An expectation value from energy bounds for a well between two plateaus

A particle on the line has H = −d²/dx² + V with V = 9 tanh³x + 20 tanh²x + 9 tanh x (ħ²/2m = 1). E₀ is its lowest energy. Enclose ⟨tanh²x⟩₀, the average in the eigenstate of energy E₀.

Bounds are rounded outwards (lower ones down, upper ones up). Gaps and percentages come from the rounded numbers as printed.

Put t = tanh x ∈ (−1, 1), so that t′ = 1 − t² and V = 9t³ + 20t² + 9t, which tends to 2 on the left and 38 on the right.

If H + λO ≥ e, then E₀ + λ⟨O⟩₀ ≥ e. With an upper bound on E₀, each sign of λ bounds ⟨O⟩₀ from one side. Here O = t². Take ψ = φ = e^(−3x/2) (sech x)^(5/2), so that ψ′/φ = −5t/2 − 3/2. Averaging over the normalized φ², (n + 5)⟨tⁿ⁺¹⟩ = n⟨tⁿ⁻¹⟩ − 3⟨tⁿ⟩, so ⟨t⟩ = −3/5, ⟨t²⟩ = 7/15 and ⟨t³⟩ = −13/35. Then
  kinetic = ⟨25t²/4 + 15t/2 + 9/4⟩ = 35/12 − 9/2 + 9/4 = 2/3
  potential = ⟨9t³ + 20t² + 9t⟩ = −117/35 + 28/3 − 27/5 = 62/105
and E₀ ≤ 2/3 + 62/105 = 44/35 < 1.258.

For real W(x), integrating ‖ψ′ + Wψ‖² by parts gives H = A†A + U, with A = d/dx + W and U = V + W′ − W². As A†A ≥ 0, H ≥ inf U, and a number lies under U if the difference can be written with no negative term.

With λ = 1, V becomes 9t³ + 21t² + 9t. For W = 21t²/20 + 73t/20 + 7/5,
  W′ = −21t³/10 − 73t²/20 + 21t/10 + 73/20 and W² = 441t⁴/400 + 1533t³/200 + 1301t²/80 + 511t/50 + 49/25
  U = −441t⁴/400 − 153t³/200 + 87t²/80 + 22t/25 + 169/100
  U − 38/25 = (t + 1/3)²[(1 − t)(441t/400 + 453/400) + 17/1100] + (361/4400)(t + 41/57)² ≥ 0
so H + O ≥ 38/25 = 1.52. Hence ⟨O⟩₀ ≥ (38/25 − 44/35) = 46/175 > 0.262.

With λ = −1, V becomes 9t³ + 19t² + 9t. For W = 47t²/40 + 33t/10 + 31/20,
  W′ = −47t³/20 − 33t²/10 + 47t/20 + 33/10 and W² = 2209t⁴/1600 + 1551t³/200 + 5813t²/400 + 1023t/100 + 961/400
  U = −2209t⁴/1600 − 221t³/200 + 467t²/400 + 28t/25 + 359/400
  U − 33/50 = (t + 2/5)²[(1 − t)(2209t/1600 + 11049/8000) + 307/40000] + (113t/12500 + 3823/250000) ≥ 0
so H − O ≥ 33/50 = 0.66. Hence ⟨O⟩₀ ≤ (33/50 − 44/35)/(−1) = 209/350 < 0.598.

So 0.262 ≤ ⟨tanh²x⟩₀ ≤ 0.598, a gap of 107% of the observable's standard deviation (0.315). Numerically (uncertified) ⟨tanh²x⟩₀ ≈ 0.4286. On the same scale the lower bound misses it by 53%, and the upper by 54%.